A lower bound worked in full for triplet BiF at 3 Å, (4e, 4o)

The bond is stretched from 2.05 to 3 Å. H is the Coulomb Hamiltonian of 4 electrons in the 4 natural orbitals of a ³A₂ CASSCF/def2-SVP (core potential on Bi) solution, with 14 inner orbitals (7 a₁, 1 a₂, 3 b₁, 3 b₂) kept full.

Orbitals (C2v labels; main atomic weights):
1 (a₁): σ; F 2p 62%, Bi 6p 38%
2 (b₁), 3 (b₂): Bi 6pπ
4 (a₁): σ*; Bi 6p 61%, F 2p 37%

With E_pq = Σ_σ a†_pσ a_qσ, and leaving out the constant energy of the nuclei and inner orbitals, H = Σ h_pq E_pq + ½ Σ (pq|rs)(E_pq E_rs − δ_qr E_ps). The integrals below, rounded to whole millihartrees (mEh), define this finite model, whose lower bounds say nothing about the continuum. Those not related to them by permutation symmetry are zero.
h₁₁ = −1294, h₂₂ = −1025, h₃₃ = −1025, h₄₄ = −1139, h₁₄ = −150
(11|11) = 478, (22|22) = 330, (33|33) = 330, (44|44) = 391, (11|22) = 215, (11|33) = 215, (11|44) = 419, (22|33) = 291, (22|44) = 243, (33|44) = 243
(12|12) = 7, (13|13) = 7, (14|14) = 212, (23|23) = 20, (24|24) = 12, (34|34) = 12
(11|14) = 189, (12|24) = −9, (13|34) = −9, (14|22) = −60, (14|33) = −60, (14|44) = 123

Enclose its lowest triplet energy E by a trial state and a certificate short enough to check.

Energy bounds are rounded outwards (lower ones down, upper ones up), and floors on eigenvalues and the certificate's constant are rounded down. Gaps come from the printed energies.

The determinant Φ with occupations |2110⟩ and parallel open spins has E₀ = 2h₁₁ + h₂₂ + h₃₃ + (11|11) + 2(11|22) + 2(11|33) + (22|33) − (12|12) − (13|13) − (23|23) = −3043. These orthogonal functions have its spin:
E₄₁²Φ/2, with coupling to Φ (14|14) = 212, lies −2h₁₁ + 2h₄₄ − (11|11) + (44|44) − 2(11|22) − 2(11|33) + 2(22|44) + 2(33|44) + (12|12) + (13|13) − (24|24) − (34|34) = 325 above it
E₄₂E₂₁Φ, with squared norm 2 and coupling to Φ h₁₄ + (11|14) + (12|24) + (14|22) + (14|33) = −90
E₃₁E₄₃Φ, with squared norm 2 and coupling to Φ −h₁₄ − (11|14) + (12|24) + 2(13|34) − (14|22) − (14|33) = 54
On Φ and these, H − E₀ has the lower triangle [0; 212, 325; −90, −120, 131; 54, 156, −213, 111]. The coefficients 1, −0.5, 0.2, 0.2 give E ≤ −3043 − 159.71/1.41 ≤ −3156.26. Full CI, which is numerically exact, gives E ≤ −3156.273, so the correlation energy E₀ − E is 113.273 mEh.

On 4 electrons, H is a sum over pairs of K = (h + h′)/3 + v, where h and h′ act on the pair's two electrons and v is their repulsion. A triplet has on average 2 singlet and 4 triplet pairs. Each costs at least K's lowest eigenvalue for its spin (the D condition). The normalized pair 11 has 2×(−1294)/3 + 478 = −384.7, and 12 has (−1294 − 1025)/3 + 215 ± 7. Here are K's blocks, as rounded lower triangles, each with a floor on its eigenvalues that was proved by exact elimination.
Singlet 11, 14, 22, 33, 44: [−384.7; 196.6, −180.0; 7.0, −12.7, −353.3; 7.0, −12.7, 20.0, −353.3; 212.0, 103.2, 12.0, 12.0, −368.3] ≥ −603.9
Singlet 12, 24: [−551.0; −119.0, −466.3] ≥ −635.0
Singlet 13, 34: [−551.0; −119.0, −466.3] ≥ −635.0
Singlet 23: at least −372.4
Triplet 12, 24: [−565.0; 101.0, −490.3] ≥ −635.4
Triplet 13, 34: [−565.0; 101.0, −490.3] ≥ −635.4
Triplet 14: −604.0
Triplet 23: at least −412.4
So E ≥ −2×635.0 − 4×635.4 = −3811.6, a gap of 579% of the correlation energy.

Holes give the Q condition. The full shell has the Fock elements F₁₁ = −1294 + 478 + 2×215 − 7 + 2×215 − 7 + 2×419 − 212 = 656, F₂₂ = −1025 + 330 + 2×215 − 7 + 2×291 − 20 + 2×243 − 12 = 764, F₃₃ = −1025 + 330 + 2×215 − 7 + 2×291 − 20 + 2×243 − 12 = 764, F₄₄ = −1139 + 391 + 2×419 − 212 + 2×243 − 12 + 2×243 − 12 = 826 and F₁₄ = −60, and the energy tr(h + F) = −1473. Its 4 holes have −F for h and the same repulsion, and form 2 singlet and 4 triplet pairs.
Singlet 11, 14, 22, 33, 44: [40.7; 295.6, 137.0; 7.0, −12.7, −179.3; 7.0, −12.7, 20.0, −179.3; 212.0, 202.2, 12.0, 12.0, −159.7] ≥ −296.0
Singlet 12, 24: [−251.3; −49.0, −275.0] ≥ −313.6
Singlet 13, 34: [−251.3; −49.0, −275.0] ≥ −313.6
Singlet 23: at least −198.4
Triplet 12, 24: [−265.3; 31.0, −299.0] ≥ −317.5
Triplet 13, 34: [−265.3; 31.0, −299.0] ≥ −317.5
Triplet 14: −287.0
Triplet 23: at least −238.4
So E ≥ −1473 − 2×313.6 − 4×317.5 = −3370.2, a gap of 189%.

Subtracting squares first does better. Let γ_pq = ⟨E_pq⟩ and Γ_pq,rs = Σ_στ ⟨a†_pσ a†_qτ a_sτ a_rσ⟩ = Γ_qp,sr = Γ_rs,pq in a real state, so that ⟨H⟩ = Σ h_pq γ_pq + ½ Σ (pr|qs) Γ_pq,rs. ‖B‖² is ⟨B†B⟩ summed over any spin components, and P†_pq = a†_p↑a†_q↓ + a†_q↑a†_p↓ (one term if p = q).
s₁ = ‖P†₁₁ + 0.7P†₁₄ + 0.51P†₄₄‖² = 2.2401 − 1.49γ₁₁ − 0.7501γ₄₄ − 2.114γ₁₄ + 0.5Γ₁₁,₁₁ + 0.49Γ₁₄,₁₄ + 0.49Γ₁₄,₄₁ + 0.13005Γ₄₄,₄₄ + 1.4Γ₁₁,₁₄ + 0.51Γ₁₁,₄₄ + 0.714Γ₁₄,₄₄
s₂ = ‖E₁₃ − 0.7E₄₃‖² = 1.49γ₃₃ + Γ₁₃,₃₁ + 0.49Γ₃₄,₄₃ − 1.4Γ₁₃,₃₄
s₃ = ‖E₁₂ − 0.7E₄₂‖² = 1.49γ₂₂ + Γ₁₂,₂₁ + 0.49Γ₂₄,₄₂ − 1.4Γ₁₂,₂₄

In ⟨H⟩ − 294.5s₁ − 4s₂ − 4s₃, these coefficients change:
constant: −2.2401×294.5 ≥ −659.71
γ₁₁: −1294 + 1.49×294.5 ≈ −855.2
γ₂₂: −1025 − 1.49×4 = −1030.96
γ₃₃: −1025 − 1.49×4 = −1030.96
γ₄₄: −1139 + 0.7501×294.5 ≈ −918.1
γ₁₄: −300 + 2.114×294.5 ≈ 322.57
Γ₁₁,₁₁: 239 − 0.5×294.5 = 91.75
Γ₁₂,₂₁: 7 − 4 = 3
Γ₁₃,₃₁: 7 − 4 = 3
Γ₁₄,₁₄: 419 − 0.49×294.5 ≈ 274.7
Γ₁₄,₄₁: 212 − 0.49×294.5 ≈ 67.7
Γ₂₄,₄₂: 12 − 0.49×4 = 10.04
Γ₃₄,₄₃: 12 − 0.49×4 = 10.04
Γ₄₄,₄₄: 195.5 − 0.13005×294.5 ≈ 157.2
Γ₁₁,₁₄: 378 − 1.4×294.5 = −34.3
Γ₁₁,₄₄: 212 − 0.51×294.5 ≈ 61.81
Γ₁₂,₂₄: −18 + 1.4×4 = −12.4
Γ₁₃,₃₄: −18 + 1.4×4 = −12.4
Γ₁₄,₄₄: 246 − 0.714×294.5 ≈ 35.73
Sharing each, unrounded, among its equal moments gives new integrals, and a new K.
Singlet 11, 14, 22, 33, 44: [−386.63; 51.78, −248.71; 7.00, −12.73, −357.31; 7.00, −12.73, 20.00, −357.31; 61.81, 101.29, 12.00, 12.00, −297.66] ≥ −418.32
Singlet 12, 24: [−410.72; −12.44, −396.65] ≥ −417.98
Singlet 13, 34: [−410.72; −12.44, −396.65] ≥ −417.98
Singlet 23: at least −376.31
Triplet 12, 24: [−416.72; 0.04, −416.73] ≥ −416.77
Triplet 13, 34: [−416.72; 0.04, −416.73] ≥ −416.77
Triplet 14: at least −384.10
Triplet 23: at least −416.31
So E ≥ −659.71 − 2×418.32 − 4×416.77 = −3163.43, a gap of 6.3%, and with the short trial state −3163.43 ≤ E ≤ −3156.26.

What each square buys, with the weights optimized afresh each time:
square | E ≥ with those up to it | E ≥ with all but it
s₁ | −3175.8 | −3812
s₂ | −3175.8 | −3175.8
s₃ | −3163.3 | −3175.8

A semidefinite program over all squares of aa, a†a† and a†a (DQG) certifies −3160.91 (a gap of 4.1%, in 0.01 s). Adding T1 and T2′, the sums of two squares of cubic operators whose three-electron terms cancel, gives −3156.274 (exact but for rounding).